Ground-state bootstrap of two capacitively coupled Josephson junctions

Superconducting islands 1 and 2 and the ground, 0, are joined by the junctions 1–2 and 2–0. A junction of the default area, 1, has capacitance C and Josephson energy 1, in units of e²/2C. A further capacitance 2C joins each of 1–0 and 2–0. H = 4nᵀc⁻¹n + V, where c is the capacitance matrix in units of C, nⱼ = −i ∂/∂φⱼ counts Cooper pairs, with no cut-off, and
  V = −cos φ₂ − cos(φ₁ − φ₂).
Bound the ground energy E₀ on both sides.

Bounds, including derived ones, are rounded outwards (lower ones down, upper ones up). Gaps and growth factors come from the printed numbers, and keep two significant digits.

Here c = [3, −1; −1, 4], so the charging energy is (16n₁² + 8n₁n₂ + 12n₂²)/11. The ground state is invariant under (φ₁, φ₂) → (−φ₁, −φ₂). For an angle θ, write i[H, θ] = 2κm with [θ, m] = i, and V′ = i[m, V]. The stationarity of m sin tθ is the recursion 2κt⟨m cos tθ m⟩ = ⟨V′ sin tθ⟩ − ½κt³⟨cos tθ⟩. For instance, at t = 1:
  θ = φ₁ − φ₂: κ = 20/11, m = 0.6n₁ − 0.4n₂, V′ = −0.4 sin φ₂ + sin(φ₁ − φ₂)
    ⟨m cos θ m⟩ = (55 + 22⟨cos φ₁⟩ − 100⟨cos(φ₁ − φ₂)⟩ − 22⟨cos(φ₁ − 2φ₂)⟩ − 55⟨cos(2φ₁ − 2φ₂)⟩)/400
  θ = φ₂: κ = 12/11, m = (n₁ + 3n₂)/3, V′ = (3 sin φ₂ − 2 sin(φ₁ − φ₂))/3
    ⟨m cos θ m⟩ = (33 + 22⟨cos φ₁⟩ − 36⟨cos φ₂⟩ − 33⟨cos 2φ₂⟩ − 22⟨cos(φ₁ − 2φ₂)⟩)/144

For a real periodic F, H is the local energy ε = (H exp F)/exp F plus a positive form in the operators ∂ⱼ − ∂ⱼF. Take
  F = 0.5 cos φ₂ + 0.3 cos(φ₁ − φ₂)
  ∂₁F = −0.3 sin(φ₁ − φ₂)
  ∂₂F = −0.5 sin φ₂ + 0.3 sin(φ₁ − φ₂)
  ε = (−24 − 12 cos φ₁ − 50 cos φ₂ − 50 cos(φ₁ − φ₂) + 15 cos 2φ₂ + 12 cos(φ₁ − 2φ₂) + 9 cos(2φ₁ − 2φ₂))/110
A sum of squares proves ε ≥ −0.98, so E₀ ≥ −0.98. With more harmonics,
  F = 0.1 cos φ₁ + 0.65 cos φ₂ + 0.42 cos(φ₁ − φ₂) − 0.03 cos 2φ₂ − 0.01 cos(φ₁ − 2φ₂) − 0.02 cos(2φ₁ − 2φ₂)
  ε = (−22095 − 3036 cos φ₁ − 15592 cos φ₂ + 304 cos 2φ₁ + 2308 cos(φ₁ + φ₂) − 11970 cos(φ₁ − φ₂) + 5515 cos 2φ₂ + 3560 cos(2φ₁ − φ₂) − 120 cos(φ₁ + 2φ₂) + 8880 cos(φ₁ − 2φ₂) − 2340 cos 3φ₂ + 780 cos(2φ₁ − 2φ₂) − 1658 cos(φ₁ − 3φ₂) + 108 cos 4φ₂ − 240 cos(3φ₁ − 2φ₂) − 1628 cos(2φ₁ − 3φ₂) + 60 cos(φ₁ − 4φ₂) − 1680 cos(3φ₁ − 3φ₂) + 108 cos(2φ₁ − 4φ₂) + 56 cos(3φ₁ − 4φ₂) + 80 cos(4φ₁ − 4φ₂))/55000
Now ε ≥ −0.76, so E₀ ≥ −0.76.

At level L, an operator O combines products of up to L of V's exponentials, and of up to L − 1 with one nⱼ. Every state has ⟨O†O⟩ ≥ 0, and the ground state is stationary and has ⟨O†[H, O]⟩ ≥ 0 too. The least and greatest ⟨H⟩ that they allow bound E₀, by exactly checked semidefinite duals. The gap is from the lower bound to the best trial energy, relative to the energy gained from V, −E₀ ≈ 0.623.

L | operators | lower, from ⟨O†O⟩ alone | lower | upper | gap | seconds
1 | 7 | −0.833 | −0.742 | none | 0.19 | 0.06
2 | 23 | −0.645 | −0.6261 | −0.083 | 0.0054 | 0.2
3 | 51 | −0.6255 | −0.622754 | −0.396 | 2.1×10⁻⁵ | 1

Trial states give E₀ ≤ −0.485 (a product state) and E₀ ≤ −0.622741 (all |nⱼ| ≤ 15). The bootstrap's upper bound can't pass about −0.51, the ground energy with n shifted by (0.5, 0), whose commutators are the same. With constraints left out at level 3:

restriction | lower | distance from the best trial energy grows by
no exponential multiplies an nⱼ | −0.6317 | ×690
only multiples of one term's angle | −0.6253 | ×200
⟨O†[H, O]⟩ ≥ 0 only at level 2, stationarity kept | −0.62332 | ×45
no product of three exponentials | −0.62288 | ×11
no new operator uses φ₁ − φ₂ | −0.6248 | ×160

The constraints bound other means too. The last two columns are uncertified.

mean of | certified at level 3, with ⟨H⟩ ≤ the trial energy | an optimum of ⟨O†O⟩ ≥ 0 at level 1 | product state
cos(φ₁ − φ₂) | [0.4697, 0.4712] | 0.56 | 0.26
cos φ₂ | [0.6068, 0.6087] | 0.65 | 0.67
n₁² | [0.1319, 0.1330] | 0.12 | 0.083
n₁n₂ | [−0.10087, −0.10021] | −0.079 | 0 within 10⁻⁴
n₂² | [0.3070, 0.3088] | 0.24 | 0.30

O = −sin φ₂ − 0.4 sin(φ₁ − φ₂) has zero mean, ⟨O[H, O]⟩ ≤ 0.625 and ⟨O²⟩ ≥ 0.429, so E₁ − E₀ ≤ 1.457 (diagonalization gives 1.154). Second-order perturbation theory gives −0.733, which is provably too low. The harmonic approximation min V + ½Σω, with min V ≈ −2 and ω ≈ 1.133, 2.130, gives −0.3685, which is provably too high.